20 particles with the screened vortex repulsion K₀(2r) in a periodic 2D cell

20 identical classical particles lie in a periodic cell of area 20, which is a 1 : √3 rectangle. They and their images interact by v(r) = K₀(2r). Enclose e₀, the least value of the energy per particle e.

Bounds, including those on the frustration, are rounded outwards (lower ones down, upper ones up). Gaps come from the printed bounds.

The edges are 3.398, 5.886, and the wave exp(2πik·x) with indices (n₁ n₂) has k² = q/34.641, where q = 3n₁² + n₂². Take Ewald's split v = s + w with s = ∫ exp(−τr²) exp(−1/τ) dτ/(2τ) over τ > π, and let a hat denote the Fourier transform. Then e = b + ½ Σ s(r) + ½ Σ m ŵ(k). The first sum is over a particle's partners and images, averaged over particles, and the second over k ≠ 0, with m = |Σ exp(2πik·x)|²/400. The constant is b = [ŵ(0) − w(0)]/2 = 0.355735. Both sums are nonnegative, so e₀ ≥ 0.3557.

A Bravais lattice fits if its reciprocal basis has integer indices with determinant ±20. The best found are:
basis | q | first three r (partners) | ½ Σ s | ½ Σ m ŵ | e, at most
(2 5) (2 −5) | 37, 37 | 1.033 (4), 1.177 (2), 1.699 (2) | 0.00736 | 0.00791 | 0.37101
(3 −2) (1 6) | 31, 39 | 0.946 (2), 1.061 (2), 1.359 (2) | 0.009204 | 0.009963 | 0.37491
(1 5) (4 0) | 28, 48 | 0.899 (2), 1.177 (2), 1.225 (2) | 0.01075 | 0.01170 | 0.37819
(2 −4) (3 4) | 28, 43 | 0.899 (2), 1.114 (2), 1.391 (2) | 0.01100 | 0.01198 | 0.37872
None of 304 numerical descents beats the first.

Following Delsarte and Yudin, move a function g(x) = Σ g_k cos(2πk·x)/20 from the first sum to the second. Both stay nonnegative if g lies below s summed over images and g_k ≥ −ŵ(k), and the bound rises by [g₀ − g(0)]/2. Linear programs find g, and Taylor bounds on boxes prove the inequality. Gaps are relative to the 0.0153 between b and the upper bound. Unused waves have g_k = 0, so their ½ Σ m ŵ is dropped, which is listed for the best trial on the same scale. The relaxed (dual) optimum can give an unused wave an impossible m ≤ −0.002, and the first with k² < 5.5 is named.
q up to | waves | lower bound | gap | dropped | violated | seconds
9 | 16 | 0.3571 | 91% | 52% | m(1 3) = −0.60 | 0.2
21 | 40 | 0.36206 | 58% | 52% | m(3 0) = −0.084 | 0.3
37 | 70 | 0.36486 | 40% | 6.6% | m(1 7) = −0.069 | 0.4
76 | 142 | 0.37040 | 4.0% | under 0.1% | m(5 2) = −0.23 | 0.4
112 | 212 | 0.37067 | 2.2% | under 0.1% | m(6 4) = −0.034 | 1.1
172 | 320 | 0.37068 | 2.2% | under 0.1% | m(5 10) = −0.031 | 0.5
So 0.37068 ≤ e₀ ≤ 0.37101.

Some waves of the best certificate, with m averaged over those related by symmetry (uncertified; 0 means zero within the solvers' tolerance):
indices | number | q | k | ŵ | ŵ + g_k | m, relaxed | m, trial
(0 1) | 2 | 1 | 0.170 | 0.812 | 0.823 | 0 | 0
(1 0) | 2 | 3 | 0.294 | 0.469 | 0.475 | 0 | 0
(0 2) | 2 | 4 | 0.340 | 0.372 | 0.376 | 0 | 0
(0 5) | 2 | 25 | 0.850 | 0.0146 | 0.00775 | 0 | 0
(3 0) | 2 | 27 | 0.883 | 0.0114 | 0.00282 | 0 | 0
(1 5) | 4 | 28 | 0.899 | 0.0100 | 0.00357 | 0 | 0
(2 4) | 4 | 28 | 0.899 | 0.0100 | 0.00313 | 0 | 0
(3 1) | 4 | 28 | 0.899 | 0.0100 | 0.00212 | 0 | 0
(3 2) | 4 | 31 | 0.946 | 0.00699 | 0.00078 | 0 | 0
(0 6) | 2 | 36 | 1.019 | 0.00388 | 0 | 0.15 | 0
(3 3) | 4 | 36 | 1.019 | 0.00388 | 0 | 0.41 | 0
(2 5) | 4 | 37 | 1.033 | 0.00345 | 0 | 0.24 | 1
(1 6) | 4 | 39 | 1.061 | 0.00275 | 0 | 0.13 | 0
(3 4) | 4 | 43 | 1.114 | 0.00175 | 0 | 0.26 | 0
(2 6) | 4 | 48 | 1.177 | 0.00100 | 0.00026 | 0 | 0
(4 0) | 2 | 48 | 1.177 | 0.00100 | 0 | 0.24 | 1
(0 7) | 2 | 49 | 1.189 | 0.000897 | 0 | 0.45 | 0
(4 1) | 4 | 49 | 1.189 | 0.000897 | 0 | 0.095 | 0
(1 7) | 4 | 52 | 1.225 | 0.000647 | 0.00048 | 0 | 0
(3 5) | 4 | 52 | 1.225 | 0.000647 | 0.00029 | 0 | 0
(0 10) | 2 | 100 | 1.699 | 4.46×10⁻⁶ | 0.00013 | 0 | 1
Over all waves, and from unrounded values, the trial's ½ Σ (ŵ + g_k) m is 38% of the gap, with 38% from (0 10), and its pairs' s − g is the rest.

The infinite triangular crystal has e = 0.36994. This cell provably frustrates it, by between 0.00074 and 0.0011 per particle.